Glauber dynamics of a lattice gas on the honeycomb lattice

Every site of the honeycomb lattice (each site has 3 neighbours) has a particle (●) or none (○). A configuration's weight has a factor 1/4 per bond with both ends occupied and 2/3 per particle. At rate 1 each site is redrawn given the rest. Bound the generator's least nonzero decay rate Δ, for all large periodic systems whose sides are multiples of 6 cells.

All bounds and ranges are rounded outwards (lower limits down, upper ones up). The percentage width comes from the printed bounds.

Dobrushin's bound. A one-site difference between two coupled copies heals at rate 1. It spreads to a neighbour no faster than its influence, the total variation by which it changes that neighbour's law. So Δ ≥ 1 − Σ influence. Throughout, outside neighbours are treated as independent, even if shared or adjacent, which only adds cases. A site's law, as one neighbour (the partner) changes, with one row for each value of its odds:
other neighbours | odds ●:○ without the partner | P(●) if the partner is ●, ○ | influence
●● | 1:24 | 1/97, 1/25 | 72/2425
●○ | 1:6 | 1/25, 1/7 | 18/175
○○ | 2:3 | 1/7, 2/5 | 9/35
Here 1 − (3·9/35) gives Δ ≥ 8/35.

Pairs. Minus the generator is a sum H of projectors hₓ = 1 − (conditional average over site x), which commute unless adjacent, so H² ≥ H + Σ{h,h′} over bonds. Also {h,h′} ≥ −c(h + h′), with c the two sites' maximal correlation given the rest. The largest distinct values:
their odds without each other | joint weights | c²
2:3, 2:3 | [[1,6], [6,9]] | 27²/(7·15·7·15) = 81/1225
So the largest c equals the largest influence, and this gains nothing on Dobrushin.

The coefficient of h may depend on the other sites, which h leaves alone. An exact check shows {h,h′} + ah + a′h′ ≥ 0 with these a, listed by the site's odds without its partner, for partner ●, ○:
1:24 → 0.22, 0.03; 2:3 → 0.45, 0.22; 1:6 → 0.31, 0.1
Over its bonds, a site's a add up to 3·0.22 = 0.66 amid ●●●; 0.03 + 2·0.31 = 0.65 amid ●●○; 0.45 + 2·0.1 = 0.65 amid ●○○; 3·0.22 = 0.66 amid ○○○. The largest possible sum is 0.66, so Δ ≥ 0.34.

Clusters. A semidefinite program shares the products in H² among the bonds and the connected sets of k sites, so that each set's Σb{h,h′} + Σah is ≥ 0 for every boundary. Then Δ ≥ 1 − Σa, summed over the sets that contain a site.
k | shapes | boundary cases | Δ ≥ (each a constant) | Δ ≥ (each a depends on the neighbours) | unknowns in the latter | seconds
2 | 1 | 6 | 0.228 | 0.364 | 6 | 0.02
3 | 1 | 18 | 0.315 | 0.397 | 20 | 0.04
4 | 2 | 37 | 0.393 | 0.425 | 36 | 0.2
5 | 2 | 84 | 0.411 | 0.429 | 65 | 3
Without the positive products of non-neighbours, k = 5 gives 0.386.

Upper bound. Δ ≤ ⟨H²⟩/⟨H⟩ for any test function. Take Σεₓuₓ, with u = 1, 0 on ●, ○ and ε alternating in sign. With dₓ = hₓuₓ, the ratio is 1 + 2Σ_bonds Re(ε*ε′)⟨dd′⟩/Σ_sites |ε|²⟨d²⟩. Each average lies between its extremes over all boundary conditions of a surrounding patch:
patch | ⟨d²⟩ | ⟨dd′⟩ | Δ ≤
6 sites (0.01 s) | 0.131 to 0.212 | 0.0221 to 0.0487 | 0.688
10 sites (0.02 s) | 0.134 to 0.175 | 0.0231 to 0.041 | 0.604
14 sites (0.03 s) | 0.144 to 0.172 | 0.0241 to 0.0314 | 0.580
20 sites (0.4 s) | 0.158 to 0.171 | 0.0266 to 0.031 | 0.534
Per cell, the last is 1 + (−6·0.0266)/(2·0.171). So 0.429 ≤ Δ ≤ 0.534, a width of 20% of the upper bound.